Band bottom of a tetragonal array of quantum dots with space group P4₃22

A particle in the infinite continuum has H = −∇²/(4π²) + V. The cell is spanned by perpendicular vectors of lengths 1, 1 and 1.5. With centres in fractional coordinates, V = −1 in balls of radius 0.24 centred at (1/4, 0.35, 0.95), (1/4, 0.65, 0.55), (0.35, 1/4, 0.3), (0.35, 3/4, 0.2), (0.65, 1/4, 0.7), (0.65, 3/4, 0.8), (3/4, 0.35, 0.05) and (3/4, 0.65, 0.45); and V = 0 elsewhere. Bound its least energy E₀.

Bounds are rounded outwards (lower ones down, upper ones up), and each term in a sum's upper bound is rounded up. Percentage widths come from the printed numbers.

The balls fill f = 8×(4π/3)×0.24³/1.5 ≈ 0.308831 of the cell. So ⟨V⟩ ≈ −0.308831, its variance is σ² ≈ 0.21345, and −1 ≤ E₀ ≤ −0.3088. Wave vectors are listed in the reciprocal basis, so exp(2πi G·r) is periodic for integers G = (h, j, l), and |G|² = h² + j² + (4/9)l². The ground state is periodic, and every wave but the constant has kinetic energy t = |G|² ≥ 4/9. Temple's bound fails, since 4/9 − 1 doesn't exceed ⟨V⟩. Capping all those t at 4/9 lowers H to 4/9 + V minus 4/9 times the projector on the constant. So E is a lower bound if 4/9 + V − E is positive, with harmonic mean at least 4/9. At E = −0.7409 that mean is 1/(0.308831/(4/9 − 0.2591) + 0.691169/(4/9 + 0.7409)) ≈ 0.44457.

The Fourier coefficients are V(G) = V f F S, where F = 3(sin x − x cos x)/x³ at x = 2π|G| × radius, and S is the mean of exp(−2πi G·r) over the centres. Let w sum |V(G)|² over a set of equivalent G, so that by Parseval the w total σ². Among the first shells, it vanishes for (0, 0, 1), (0, 0, 2) and (1, 1, 0). Off the constant, H ≥ t − 1, so by the Schur complement any E below −5/9 with Σ w/(t − 1 − E) ≤ ⟨V⟩ − E is a lower bound. Try E = −0.5556, with F and w calculated from unrounded values:

G | count | t | x | F | S | w | w/(t − 0.4444) ≤
(1, 0, 0) | 4 | 1 | 1.51 | 0.790 | −0.294 | 0.02058 | 0.03705
(1, 0, 1) | 8 | 13/9 | 1.81 | 0.708 | −0.230 | 0.02026 | 0.02026
(1, 1, 1) | 8 | 22/9 | 2.36 | 0.544 | −0.091 − 0.091i | 0.003722 | 0.00187
(1, 0, 2) | 8 | 25/9 | 2.51 | 0.495 | 0.238 | 0.01058 | 0.00454
(1, 1, 2) | 8 | 34/9 | 2.93 | 0.366 | −0.476i | 0.023165 | 0.00695

The remaining 0.13514, or 63% of σ², has t ≥ 4 and adds at most 0.03801. The total, 0.10868, is under ⟨V⟩ − E ≥ 0.24676, so E₀ ≥ −0.5556, which beats −0.7409.

In real space, cut out a ball of radius 0.261 around each dot, with a free (Neumann) wall, which can only lower the energy. These don't overlap, and H ≥ 0 between them. At E = −0.7842 the radial solution sin(qr)/r has q ≈ 2.9188, no node, and u′/u ≈ −0.70 at r = 0.24. The outer solution, with decay rate 5.564 and no slope at the wall, has the lower value −0.71 there. Joined, they make a positive u with Hu ≥ Eu, so E₀ ≥ −0.7842, which is no better than −0.5556.

Now keep all waves below t = Λ, and write [g] for a function's matrix in them. Schur's bound subtracts ([V²] − [V]²)/(Λ − 1 − E) from [V]. Capping the kinetic energy at Λ replaces [V] by [1/(Λ + V − E)]⁻¹ − Λ + E, since a positive g is at least [1/g]⁻¹. Either way, E is a lower bound if t plus that matrix has no eigenvalue below E.

waves | Λ | Ritz (upper) | Schur | capped | width/(⟨V⟩ − E₀) | time
1 | 4/9 | −0.30 | −0.92 | −0.75 | 694% | 3 ms
17 | 2 | −0.34 | −0.48 | −0.45 | 170% | 4 ms
45 | 4 | −0.352 | −0.403 | −0.396 | 68% | 7 ms
145 | 76/9 | −0.3715 | −0.3815 | −0.3811 | 15% | 48 ms
375 | 16 | −0.3725 | −0.3769 | −0.3768 | 6.6% | 0.7 s
1009 | 265/9 | −0.3737 | −0.3753 | −0.3753 | 2.5% | 11 s

So −0.3753 ≤ E₀ ≤ −0.3737. The table's percentages take ⟨V⟩ − E₀ as 0.064869. From 145 waves on, the width falls about as Λ^−1.4. The Ritz state has kinetic energy 0.066, and 44% of its weight in the balls, which fill 31%.

Second-order perturbation theory has Σw/t ≈ 0.02058 + 0.01403 + 0.00152 + 0.00381 + 0.00613, plus at most 0.03379. Its energy, in [−0.3887, −0.3549], isn't placed on either side of E₀ by these bounds.

At other strengths:

V scaled by | ⟨V⟩ | capped, one wave | E₀ from 375 waves
−1 | 0.3088 | 0.1022 | [0.2497, 0.2525]
0.25 | −0.0772 | −0.1120 | [−0.08133, −0.08109]
1 | −0.3088 | −0.7409 | [−0.3768, −0.3725]
4 | −1.2353 | −3.7038 | [−2.228, −2.164]